Weighted clusters for the spin-1/2 ring-exchange model on the square-kagome lattice, J = (1, 1), K = 1

Spins 1/2 sit on the infinite square-kagome lattice (corner-sharing triangles around squares and octagons). Its 2D cell has six sites (A1, A2, B1 to B4), and B2(0,1) is B2 shifted by (0,1) cells. Each cell's twelve bonds form two symmetry classes:
class 1, J₁ = 1: A1–B1, A1–B2(0,1), A1–B3, A1–B4(0,1), A2–B1(−1,0), A2–B2(−1,0), A2–B3, A2–B4 (making a connected net)
class 2, J₂ = 1: B1–B2, B1–B3, B2–B4, B3–B4 (making squares)
H = Σ J Sᵢ·Sⱼ + K Σ R counts each bond once, with K = 1 and ħ = 1. Each cell has a term R on the ring B1–B2–B4–B3. It is the cyclic permutation of the four spins plus its inverse. Bound the ground-state energy per site, e.

Bounds are rounded outwards (lower ones down, upper ones up). Unless stated otherwise, gaps and percentages come from the printed numbers.

Let c₁, c₂ be the means of ⟨S·S⟩ over each class and r that of ⟨R⟩ over the rings. Then e = (4/3)c₁ + (2/3)c₂ + (1/6)r. One bond has S·S = −3/4, 1/4 at total spin 0, 1, with levels −0.75, 0.25. R lies between −2 and 2. Term by term, e ≥ −2 × 0.75 − (1/6) × 2 > −1.8334.

Any state bounds e from above. These repeat a unit along the given cell vectors, perhaps with commuting or disjoint gates on top, so that interval arithmetic can evaluate them on the infinite lattice.
optimized unit | repeated by | e ≤
twelve unentangled spins | (1,1) (1,−1) | −0.3190
two 12-site clusters | (2,0) (1,−2) | −0.7135
one 12-site cluster joined by three 4-site gates | (1,1) (1,−1) | −0.7327

For Anderson's cluster bound, spread one cell's total couplings, 8 for c₁, 4 for c₂ and 1 for r, over the matching terms in a cluster, to make an operator W. Averaged over its symmetry copies, ⟨W⟩ = 6e in the ground state, so e ≥ λ/6 for its lowest eigenvalue λ. The weights can be tuned, and other terms added with weights that cancel over equivalent places, since neither changes that average. These are six of 44 clusters tried with tuned weights, each the best trade-off of bound and simplicity in its size range, except V, picked as a weaker contrast:
I, a triangle with four of its six neighbours: A1, B1, B3, B2, B4, B2(0,1), B4(0,1)
II, a class-2 square with its four neighbours: B1, B2, B4, B3, A1, A2, A1(0,−1), A2(1,0)
III, a triangle with its six neighbours and one further site: A1, B1, B3, B2, B4, A1(0,−1), A2, A2(1,0), B2(0,1), B4(0,1)
IV, a triangle with its six neighbours and four further sites: A1, B1, B3, B2, B4, A1(0,−1), B2(0,1), B4(0,1), B1(0,1), B3(0,1), A1(0,1), A2, A2(1,0)
V, A1 with its four neighbours and eight further sites: A1, B1, B3, B2(0,1), B4(0,1), B2, B4, B1(0,1), B3(0,1), A2, A2(1,0), A2(0,1), A2(1,1)
VI, A1 with its four neighbours and ten further sites: A1, B1, B3, B2(0,1), B4(0,1), B2, B4, B1(0,1), B3(0,1), A1(0,1), A1(0,−1), A2, A2(1,0), A2(0,1), A2(1,1)

The table has certified lower bounds on e, with the number of free weights in brackets. The gap is from a row's best bound to the best trial state's energy, relative to 0.7744, that state's depth below the infinite-temperature energy 1/24.
cluster | sites | bonds by class | equal weights | tuned weights | added pair terms | added four-site terms | gap | seconds
I | 7 | 4+5 | −0.8544 | −0.7870 (4) | none free | −0.7822 (8) | 6.4% | 0.1
II | 8 | 8+4 | −0.7679 | none free | none free | none free | 4.5% | <0.1
III | 10 | 10+5 | −0.7794 | −0.7667 (7) | −0.7661 (12) | −0.7647 (91) | 4.1% | 1
IV | 13 | 12+8 | −0.7828 | −0.7655 (11) | −0.7585 (24) | not run | 3.3% | 2
V | 13 | 12+8 | −0.7972 | −0.7706 (4) | −0.7651 (6) | not run | 4.2% | 0.9
VI | 15 | 16+8 | −0.7633 | −0.7581 (5) | −0.7529 (10) | not run | 2.6% | 11
On VI, tuned weights close 17% of the gap from −0.7633 and added pair terms 17%.

Number the sites of VI from 1 to 15. Each row's terms share its weight evenly.
for | terms | equal weight | mean in a ground state of that W | tuned weight
c₁ | 1–2, 1–3, 1–4, 1–5 | 2 | −0.166 | 3.9
c₁ | 2–13, 3–12, 4–15, 5–14 | 2 | −0.201 | 1.5
c₁ | 6–11, 7–11, 8–10, 9–10 | 2 | −0.238 | 1.4
c₁ | 6–13, 7–12, 8–15, 9–14 | 2 | −0.228 | 1.2
c₂ | 2–3, 4–5 | 1 | −0.281 | 0.9
c₂ | 2–6, 3–7, 4–8, 5–9 | 2 | −0.242 | 3.2
c₂ | 6–7, 8–9 | 1 | −0.205 | −0.1
r | 2–6–7–3, 8–4–5–9 | 1 | −1.944 | 1
Equal weights let c₁ be −0.238 on 6–11 but −0.166 on the equivalent 1–2. Tuning gives these two terms the weights 0.35 and 0.98, and both means become −0.204 in a mixture of the tuned W's lowest states. For total Sᶻ = 1/2, 3/2, 5/2, 7/2, 9/2, W's lowest levels are −4.5484, −4.5484, −4.2795, −3.8889, −3.3800, and no other sector goes below the least of them. With these rounded weights, interval Cholesky factorization proves W ≥ −4.5484, so e ≥ −0.7581.

That optimum still tells apart operators that the lattice makes equivalent. Added terms equalize the sets (a), (b) and (c) in turn.
set | added terms | mean just before its turn | weight
(a) | S·S on 1–12, 1–13, 1–14, 1–15 | 0.191 | −0.39
(a) | S·S on 10–14, 10–15, 11–12, 11–13 | 0.241 | 0.39
(b) | S·S on 1–10, 1–11 | 0.184 | −0.31
(b) | S·S on 12–13, 14–15 | 0.232 | 0.31
(c) | S·S on 1–6, 1–7, 1–8, 1–9 | −0.130 | 0.44
(c) | S·S on 2–11, 3–11, 4–10, 5–10 | −0.145 | −0.2
(c) | S·S on 2–12, 3–13, 4–14, 5–15 | −0.138 | −0.13
(c) | S·S on 6–12, 7–13, 8–14, 9–15 | −0.143 | −0.11
The eight earlier weights are now 3.55, 1.53, 1.44, 1.48, 1.37, 1.79, 0.84, 1. With this rounding, W ≥ −4.5191, so e ≥ −0.7532, a gain of 0.0049. With unrounded weights, the three steps bring 49%, 42% and 9% of the gain. The table's −0.7529 comes from a separate certificate, with the weights tuned to seven decimals.

The best lower bound is the table's entry for VI with added pair terms, whose certificate isn't printed. So −0.7529 ≤ e ≤ −0.7327, which is 0.4137 to 0.4339 below the unentangled state's −0.3190. Diagonalizing 12 sites with periods (1,1) (1,−1) gives an uncertified −0.7646, which the lower bound rules out for the infinite lattice.
uncertified mean | optimum of cluster VI | best trial state | difference × coefficient in e
c₁ | −0.2015 | −0.1852 | 0.0217
c₂ | −0.2416 | −0.2429 | −0.0009
r | −1.9386 | −1.9432 | −0.0008
The last column adds up to 0.0200, which differs from cluster VI's gap of 0.0202 owing to rounding.

Retuning cluster IV, without added terms, at other values of K gives these bounds, beside its uncertified means:
K | e ≥ | c₁ | c₂ | r
0.25 | −0.5287 | −0.24 | −0.21 | −1.73
0.5 | −0.6048 | −0.22 | −0.24 | −1.90
0.75 | −0.6847 | −0.21 | −0.24 | −1.93
1.25 | −0.8469 | −0.21 | −0.24 | −1.96
1.5 | −0.9287 | −0.20 | −0.25 | −1.97
2 | −1.0931 | −0.20 | −0.25 | −1.98
Used as a trial state at another K, the original ground state has energy e + ((1/6)r)(K − 1), which can't be below that row's bound. Since e ≤ −0.7327, K = 0.25 gives r ≤ (−0.5287 + 0.7327)/(−0.125) ≤ −1.632.